The best shape of cluster for the Kondo lattice model on the hexagonal close-packed lattice at n = 1

Spin-½ electrons move on an infinite three-dimensional lattice with sites A and B in each cell. Each site i also has a localized spin ½, labelled i′. Each cell's bonds, with the far end's cell offset in brackets, are of two types:
  α: A–B, B–A(1,0,0), B–A(0,1,0), B–A(0,0,1), B–A(1,0,1), B–A(0,1,1)
  β: A–A(1,0,0), B–B(1,0,0), A–A(0,1,0), B–B(0,1,0), A–A(1,−1,0), B–B(1,−1,0)
Each site has twelve bonds.

  H = −Σ_bonds t T_ij + Σ_sites J_K S_i·S_i′,

with T_ij = Σ_σ (c†_iσ c_jσ + h.c.), n_i = n_i↑ + n_i↓ and S_i the spin at i. Here t = 1 and J_K = −4. There is n = 1 electron per site, and e is the ground-state energy per site.

Which of these clusters of four sites gives the highest lower bound on e? Sites are named by position, so B100 is site B of cell (1,0,0).
  (a) A010 B010 A011 A100
  (b) A010 B010 A011 B100
  (c) A000 B000 A010 A101
  (d) A010 B010 A020 A100
  (e) A010 B010 A020 B100
  (f) A010 B010 A100 B100
  (g) A010 B010 A100 A110
  (h) B000 A001 B001 A011
  (i) A000 B000 A010 A100

Bounds are rounded outwards (lower ones down, upper ones up), and a tiny safety margin can shift even round values. Gaps come from the printed numbers.

Averaging a ground state over the lattice's symmetries keeps its energy and gives equivalent terms equal means. All sites are equivalent. So if a cluster operator h has the same total coefficient, for each type of term, as one cell of H − μ Σ n_i, then 2e − 2μ = ⟨h⟩, which is at least the lowest level λ of h over all sectors of particle number and Sᶻ. Each bound has its own best μ, and a cluster's means refer to a mixture of the lowest states of h with the right density. A cell has six α bonds and six β bonds, so with the sites numbered as listed, equal weights are:
cluster | bonds | shape | weight of a bond (α, β) | of a site
(a) | α 12 23, β 14 | path | 3, 6 | 1/2
(b) | α 12 23, β 24 | star | 3, 6 | 1/2
(c) | α 12 23 24, β 13 | triangle, one dangling site | 2, 6 | 1/2
(d) | α 12 23, β 13 14 | triangle, one dangling site | 3, 3 | 1/2
(e) | α 12 23, β 13 24 | triangle, one dangling site | 3, 3 | 1/2
(f) | α 12 34, β 13 24 | 4-ring | 3, 3 | 1/2
(g) | α 12 24, β 13 14 34 | two triangles | 3, 2 | 1/2
(h) | α 12 14 23 34, β 24 | two triangles | 3/2, 6 | 1/2
(i) | α 12 23 24, β 13 14 34 | complete graph | 2, 2 | 1/2

Upper bounds come from trial states. Uncorrelated sites, filled at random so as to minimize just the on-site terms, have energy −1. A Fermi sea among frozen local spins (hardly any net spin) gives e ≤ −2.7825. Separate rods holding 1/3 of the bonds, in matrix-product states of bond dimension 50, give e ≤ −1.9604. A gap is the distance from a lower bound to −2.7825, relative to the energy −1 + 2.7825 = 1.7825 gained over the uncorrelated sites.

Each bound is at its best μ. N lists the particle numbers in one optimal mixture, with uncertified probabilities.
cluster | equal weights | optimized weights | gap | N | seconds
(a) | −9.6275 | −8.6271 | 328% | 4 | 0.3
(b) | −7.8793 | −7.5080 | 265% | 2 (0.060), 3 (0.177), 4 (0.526), 5 (0.177), 6 (0.060) | 0.2
(c) | −8.6808 | −6.9956 | 236% | 2 (0.026), 3 (0.448), 4 (0.052), 5 (0.448), 6 (0.026) | 0.2
(d) | −7.5766 | −6.4724 | 207% | 4 | 1
(e) | −7.5766 | −6.9953 | 236% | 4 | 0.4
(f) | −6.5351 | −6.5351 | 211% | 4 | <0.1
(g) | −6.3127 | −5.7937 | 169% | 4 | 0.3
(h) | −7.4958 | −6.9087 | 231% | 4 | 0.2
(i) | −4.5513 | −4.5513 | 99% | 4 | 0.1

Cluster (i) is best either way. Reweighting helps (c) most, by 1.6852.

The weights of (a), at μ = 0, round to
  h = −5.93 T_12 − 0.07 T_23 − 6 T_14 − 7.82 S_1·S_1′ − 0.09 S_2·S_2′ − 0.09 S_4·S_4′.
With 0, 1, 2, … electrons the lowest levels are about 0.00, −9.48, −17.15, −17.212, −17.254, −17.212, −17.15, −9.48, 0.00. The proved minimum gives e ≥ −17.2542/2 = −8.6271.

The weights of (g), at μ = 2.47, round to
  h = −6(T_12 + T_24)/2 − 3.44(T_13 + T_34)/2 − 2.56 T_14 − 5.09(S_1·S_1′ + S_4·S_4′)/2 − 2.91 S_2·S_2′ − 4.11(n_1 + n_4)/2 − n_2 + 0.17 n_3.
The levels are about 0.00, −8.56, −16.09, −16.522, −16.529, −16.526, −15.54, −13.07, −9.88. The proved minimum gives e ≥ [−16.5294 + 2.47 × 2]/2 = −5.7947. A separate certificate, not shown, has less rounded coefficients, and its own minimum over all particle numbers gives −5.7937.

For (i), at μ = 3.2, h is the sum over rows of the coefficient times the average of the operators.
operators | equal share | mean at equal shares (uncertified) | optimized coefficient, rounded
S_i·S_i′, total −8:
  S_1·S_1′, S_3·S_3′, S_4·S_4′ | 3/4 | 0.15 | −6
  S_2·S_2′ | 1/4 | 0.15 | −2
n_i, total −6.4:
  n_1, n_3, n_4 | 3/4 | 1.00 | −4.8
  n_2 | 1/4 | 1.00 | −1.6
The terms that leave no choice add −6(T_12 + T_23 + T_24)/3 − 6(T_13 + T_14 + T_34)/3.
The levels are about 0.00, −8.10, −15.36, −15.43, −15.502, −15.500, −14.60, −13.70, −12.80. The proved minimum gives e ≥ [−15.5025 + 3.2 × 2]/2 ≥ −4.5513.

The gap 1.7688 of (i) splits among the terms of H by the difference of their uncertified means:
term | coefficient per site | mean in the bound | in the best trial state | part of the gap
T_ij on α bonds | −3 | 0.6592 | 0.3974 | 0.7854
T_ij on β bonds | −3 | 0.6592 | 0.4228 | 0.7092
S_i·S_i′ | −4 | 0.1490 | 0.0805 | 0.2740
These approximate parts add up to 1.7686.

Two shapes can share H, each adding its own λ. Pairing (i) with (a), (b), (c), (d), (e), (f), (g) or (h) gains nothing at this precision.

Result: −4.5513 ≤ e ≤ −2.7825, a gap of 99%. The lower bound comes from cluster (i), as worked above.

With J_K set to zero, the optimized bounds become (a) −8.4853, (b) −7.3485, (c) −6.7501, (d) −6.2072, (e) −6.7501, (f) −6.0001, (g) −5.4336, (h) −6.7083 and (i) −4.0001, so the lead is unchanged.